Free energy of a mixed-spin Heisenberg cluster of seven sites

Quantum spins a, b, f, g of size 1/2 and c, d, e of size 2 have H = ΣJ S·S′ = −(a·b + a·f + f·g) + a·e + b·c + b·e + c·g + d·f + d·g. With ħ and Boltzmann's constant 1, bound F = −T ln Z at T = 2.

Bounds are rounded outwards (lower ones down, upper ones up), and the gaps between them come from the printed numbers.

There are 2⁴ × 5³ = 2000 states. With X = S(S + 1) = 3/4 and 6, the means mₙ of Hⁿ over them are m₁ = 0, m₂ = ΣJ²XX′/3 = (3×(3/4)² + 6×(3/4)×6)/3 = 153/16 and, with two triangles, abe and dfg, m₃ = (2/3)ΣΠ(JX) − ΣJ³XX′/6 = (2/3)(−2×27/8) − (405/16)/6 = −279/32. Exact integer traces give the next ones as 59025/256, −158589/256, 34269561/4096, −318971457/8192.

Adding angular momenta, −a·(b + f) ≥ −1/2, a·e ≥ −3/2, b·(c + e) ≥ −5/2, g·(c + d) ≥ −5/2, d·f ≥ −3/2 and −f·g ≥ −1/4, so H ≥ −35/4. Likewise −a·(b + f) ≤ 1, e·(a + b) ≤ 2, c·(b + g) ≤ 2, d·(f + g) ≤ 2 and −f·g ≤ 3/4, so H ≤ 31/4.

Z/2000 is the mean over the spectrum of φ(x) = exp(−(1/2)x), whose derivatives alternate in sign. A Gauss, Radau or Lobatto rule replaces the spectrum by a few weighted nodes with the same first K moments. It fixes none, one or both of those two ends as nodes, and the others are the roots of an orthogonal polynomial. By Hermite's remainder it overestimates Z if it has a node at −35/4, and otherwise underestimates it.
K = 2: Radau gives (153/1378) φ(−35/4) + 0.8890 φ(153/140) ≈ 8.820 + 0.515, so F ≥ −19.670.
   Radau gives (961/1114) φ(−153/124) + (153/1114) φ(31/4) ≈ 1.5987 + 0.0029, so F ≤ −16.143.
K = 3: Lobatto gives 0.06556 φ(−35/4) + 0.8588 φ(−27/1864) + 0.07563 φ(31/4) ≈ 5.208 + 0.865 + 0.002, so F ≥ −18.811.
   Gauss, from the roots of 272x² + 248x − 2601, gives 0.42708 φ(−3.5816) + 0.5729 φ(2.670) ≈ 2.560 + 0.151, so F ≤ −17.196.
K = 4: Radau, from the roots of 385296x² − 432256x − 2828079, gives 0.02812 φ(−35/4) + 0.5400 φ(−2.206) + 0.4319 φ(3.328) ≈ 2.234 + 1.627 + 0.082, so F ≥ −17.946.
   Radau, from the roots of 375792x² + 1036640x − 2737197, gives 0.3034 φ(−4.410) + 0.6659 φ(1.652) + 0.03073 φ(31/4) ≈ 2.752 + 0.292 + 0.001, so F ≤ −17.428.
K = 5: Lobatto, from the roots of x² + 0.45978x − 7.3171, gives 0.0201864 φ(−35/4) + 0.431885 φ(−2.9447) + 0.531434 φ(2.4849) + 0.0164946 φ(31/4) ≈ 1.604 + 1.883 + 0.153 + 0.0003, so F ≥ −17.786.
   Gauss, from the roots of x³ + 2.484403x² − 21.84633x − 15.03835, gives 0.13849 φ(−5.8027) + 0.56609 φ(−0.65265) + 0.2954 φ(3.971) ≈ 2.5203 + 0.7845 + 0.0406, so F ≤ −17.616.
K = 6: Radau, from the roots of x³ − 0.36358x² − 18.651x + 5.8659, gives 0.01197 φ(−35/4) + 0.23865 φ(−4.2959) + 0.5275 φ(0.3142) + 0.2219 φ(4.345) ≈ 0.951 + 2.045 + 0.451 + 0.025, so F ≥ −17.692.
   Radau, from the roots of x³ + 4.444x² − 16.44x − 29.31, gives 0.09790 φ(−6.313) + 0.5063 φ(−1.414) + 0.3880 φ(3.283) + 0.007756 φ(31/4) ≈ 2.299 + 1.027 + 0.075 + 0.0002, so F ≤ −17.650.

Twenty traces took 2 s. Gaps are relative to −T ln 2000 − F, which is 2.47 at the last row's midpoint, and K = 11 is skipped.
K | F ≥ | F ≤ | gap
6 | −17.692 | −17.650 | 1.7%
7 | −17.6793 | −17.6695 | 0.40%
8 | −17.6738 | −17.6718 | 0.081%
9 | −17.67317 | −17.67281 | 0.015%
10 | −17.672951 | −17.672894 | 0.0023%
12 | −17.6729267 | −17.6729255 | 4.9×10⁻⁵%
For the lower bound at K = 6, the bond-by-bond floor −39/4 gives −17.704, and the floor −8.49 from a certified diagonalization gives −17.688.

The susceptibility has χT = tr M²e^(−H/T)/Z, with M = ΣSᶻ. The same rules bound that trace, on the spectrum weighted by M², and it is divided by the opposite bound on Z. The mean of M² over all states is ΣX/3 = 7, that of M²H is (2/9)ΣJXX′ = 45/8, and higher powers of H give 555/8, 9603/128, 405445/256, −27847/2048. With K = 12:
T | F ≥ | F ≤ | χT ≥ | χT ≤
8 | −61.424 | −61.423 | 6.324 | 6.325
4 | −31.656 | −31.655 | 5.735 | 5.736
2 | −17.673 | −17.672 | 4.944 | 4.945
1 | −11.903 | −11.901 | 4.659 | 4.667
1/2 | −9.87 | −9.82 | 5.01 | 5.82